Temple's inequality for hard-core bosons on a graph of six sites and ten bonds

The bonds ⟨ij⟩ are 1–2, 1–3, 1–4, 2–5, 2–6, 3–4, 3–5, 3–6, 4–5, 4–6. N bosons, at most one to a site, have H = Σ [V nᵢnⱼ − t(bᵢ†bⱼ + bⱼ†bᵢ)]. Enclose the lowest eigenvalue E₀ for
  (a) N = 3; t = 1; V = 1 on 3–4 and −2 elsewhere
  (b) N = 3; t = 1; V = −1
  (c) N = 3; t = 1; V = 2

Bounds on energies and overlaps are rounded outwards (lower ones down, upper ones up). Percentages come from the rounded numbers as printed.

(a) No off-diagonal element is positive, so by Perron–Frobenius some ground state is nonnegative and has every symmetry. Up to the site permutations (1 5 6), (1 5) and (3 4), the amplitudes (with their weights) are ψ₁ on 111000 (6), ψ₂ on 110010 (3), ψ₃ on 101100 (3), ψ₄ on 101010 (6), ψ₅ on 100011 (1), ψ₆ on 011100 (1). The weight w counts the configurations that share an amplitude. H is symmetric for the squared norm Σ wψ², and ⟨H⟩ = Σ wψ(Hψ)/Σ wψ². On the amplitudes, H acts as
  (Hψ)₁ = −5ψ₁ − 2ψ₂ − 2ψ₄ − ψ₆
  (Hψ)₂ = −4ψ₁ − 4ψ₂ − ψ₅
  (Hψ)₃ = −3ψ₃ − 4ψ₄ − ψ₆
  (Hψ)₄ = −2ψ₁ − 2ψ₃ − 5ψ₄ − ψ₅
  (Hψ)₅ = −3ψ₂ − 6ψ₄
  (Hψ)₆ = −6ψ₁ − 3ψ₃ + ψ₆

Delete row and column 1. What is left maps (1, 2, 2, 2, 1) to (−6, −15, −16, −15, −5), so none of its levels is below the smallest entry-by-entry ratio of the second vector to the first (Barta). By interlacing, the second level of these equations is at least β = −8. Then ⟨(H − E₀)(H − β)⟩ ≥ 0 gives E₀ ≥ ⟨H⟩ − σ²/(β − ⟨H⟩), for a state of variance σ² with ⟨H⟩ < β (Temple), while E₀ ≤ ⟨H⟩.

ψ = (4, 4, 3, 4, 4, 3) has Hψ = (−39, −36, −28, −38, −36, −30), and
  ⟨ψ|ψ⟩ = 96 + 48 + 27 + 96 + 16 + 9 = 292
  ⟨ψ|Hψ⟩ = −936 − 432 − 252 − 912 − 144 − 90 = −2766
  ⟨Hψ|Hψ⟩ = 9126 + 3888 + 2352 + 8664 + 1296 + 900 = 26226
So ⟨H⟩ = −2766/292 = −1383/146 ≤ −9.4726 and σ² = 26226/292 − (2766/292)² ≈ 0.0849. In terms of the three sums, Temple's bound is (β⟨ψ|Hψ⟩ − ⟨Hψ|Hψ⟩)/(β⟨ψ|ψ⟩ − ⟨ψ|Hψ⟩), so E₀ ≥ [−8·(−2766) − 26226]/[−8·292 + 2766] = −2049/215 ≥ −9.5303.

ψ = (16, 14, 11, 15, 14, 12) has Hψ = (−150, −134, −105, −143, −132, −117), and
  ⟨ψ|ψ⟩ = 1536 + 588 + 363 + 1350 + 196 + 144 = 4177
  ⟨ψ|Hψ⟩ = −14400 − 5628 − 3465 − 12870 − 1848 − 1404 = −39615
  ⟨Hψ|Hψ⟩ = 135000 + 53868 + 33075 + 122694 + 17424 + 13689 = 375750
So ⟨H⟩ = −39615/4177 ≤ −9.4840 and σ² = 375750/4177 − (39615/4177)² ≈ 0.0091. Then E₀ ≥ [−8·(−39615) − 375750]/[−8·4177 + 39615] ≥ −9.4903. This state's squared overlap with the ground state is at least (β − ⟨H⟩)/(β − E₀) (Eckart), and so by the lower bound at least 0.995.

Hence −9.4903 ≤ E₀ ≤ −9.4840, a gap of 0.11% of the trial energy's depth below the best unsymmetrized configuration (at −4). Numerically (uncertified) E₀ ≈ −9.48520, so the lower bound has 81% of the slack.

(b) Now
  (Hψ)₁ = −3ψ₁ − 2ψ₂ − 2ψ₄ − ψ₆
  (Hψ)₂ = −4ψ₁ − 2ψ₂ − ψ₅
  (Hψ)₃ = −3ψ₃ − 4ψ₄ − ψ₆
  (Hψ)₄ = −2ψ₁ − 2ψ₃ − 3ψ₄ − ψ₅
  (Hψ)₅ = −3ψ₂ − 6ψ₄
  (Hψ)₆ = −6ψ₁ − 3ψ₃ − ψ₆

Delete row and column 4. What is left maps (2, 2, 1, 1, 3) to (−13, −13, −6, −6, −18), so β = −13/2.

ψ = (3, 2, 3, 3, 3, 4) has Hψ = (−23, −19, −25, −24, −24, −31), and
  ⟨ψ|ψ⟩ = 54 + 12 + 27 + 54 + 9 + 16 = 172
  ⟨ψ|Hψ⟩ = −414 − 114 − 225 − 432 − 72 − 124 = −1381
  ⟨Hψ|Hψ⟩ = 3174 + 1083 + 1875 + 3456 + 576 + 961 = 11125
So ⟨H⟩ = −1381/172 ≤ −8.0290 and σ² = 11125/172 − (1381/172)² ≈ 0.2143. Then E₀ ≥ [−(13/2)·(−1381) − 11125]/[−(13/2)·172 + 1381] = −4297/526 ≥ −8.1693.

ψ = (12, 10, 13, 12, 13, 16) has Hψ = (−96, −81, −103, −99, −102, −127), and
  ⟨ψ|ψ⟩ = 864 + 300 + 507 + 864 + 169 + 256 = 2960
  ⟨ψ|Hψ⟩ = −6912 − 2430 − 4017 − 7128 − 1326 − 2032 = −23845
  ⟨Hψ|Hψ⟩ = 55296 + 19683 + 31827 + 58806 + 10404 + 16129 = 192145
So ⟨H⟩ = −23845/2960 = −4769/592 ≤ −8.0557 and σ² = 192145/2960 − (23845/2960)² ≈ 0.0189. Then E₀ ≥ [−(13/2)·(−23845) − 192145]/[−(13/2)·2960 + 23845] ≥ −8.0679. This state's squared overlap with the ground state is at least 0.992.

Hence −8.0679 ≤ E₀ ≤ −8.0557, a gap of 0.24% of the trial energy's depth below the best unsymmetrized configuration (at −3). Numerically E₀ ≈ −8.0581, so the lower bound has 80% of the slack.

(c) Now
  (Hψ)₁ = 3ψ₁ − 2ψ₂ − 2ψ₄ − ψ₆
  (Hψ)₂ = −4ψ₁ + 4ψ₂ − ψ₅
  (Hψ)₃ = 6ψ₃ − 4ψ₄ − ψ₆
  (Hψ)₄ = −2ψ₁ − 2ψ₃ + 3ψ₄ − ψ₅
  (Hψ)₅ = −3ψ₂ − 6ψ₄
  (Hψ)₆ = −6ψ₁ − 3ψ₃ + 2ψ₆

Delete row and column 4. What is left maps (1, 1, 1, 2, 3) to (−2, −2, 3, −3, −3), so β = −2.

ψ = (1, 1, 1, 1, 4, 2) has Hψ = (−3, −4, 0, −5, −9, −5), and
  ⟨ψ|ψ⟩ = 6 + 3 + 3 + 6 + 16 + 4 = 38
  ⟨ψ|Hψ⟩ = −18 − 12 − 30 − 36 − 10 = −106
  ⟨Hψ|Hψ⟩ = 54 + 48 + 150 + 81 + 25 = 358
So ⟨H⟩ = −106/38 = −53/19 ≤ −2.7894 and σ² = 358/38 − (106/38)² ≈ 1.6399. Then E₀ ≥ [−2·(−106) − 358]/[−2·38 + 106] = −73/15 ≥ −4.8667.

ψ = (5, 5, 3, 5, 16, 8) has Hψ = (−13, −16, −10, −17, −45, −23), and
  ⟨ψ|ψ⟩ = 150 + 75 + 27 + 150 + 256 + 64 = 722
  ⟨ψ|Hψ⟩ = −390 − 240 − 90 − 510 − 720 − 184 = −2134
  ⟨Hψ|Hψ⟩ = 1014 + 768 + 300 + 1734 + 2025 + 529 = 6370
So ⟨H⟩ = −2134/722 = −1067/361 ≤ −2.9556 and σ² = 6370/722 − (2134/722)² ≈ 0.0867. Then E₀ ≥ [−2·(−2134) − 6370]/[−2·722 + 2134] = −1051/345 ≥ −3.0464. This state's squared overlap with the ground state is at least 0.913.

Hence −3.0464 ≤ E₀ ≤ −2.9556, a gap of 3.1% of the trial energy's depth below the best unsymmetrized configuration (at 0). Numerically E₀ ≈ −2.9674, so the lower bound has 87% of the slack.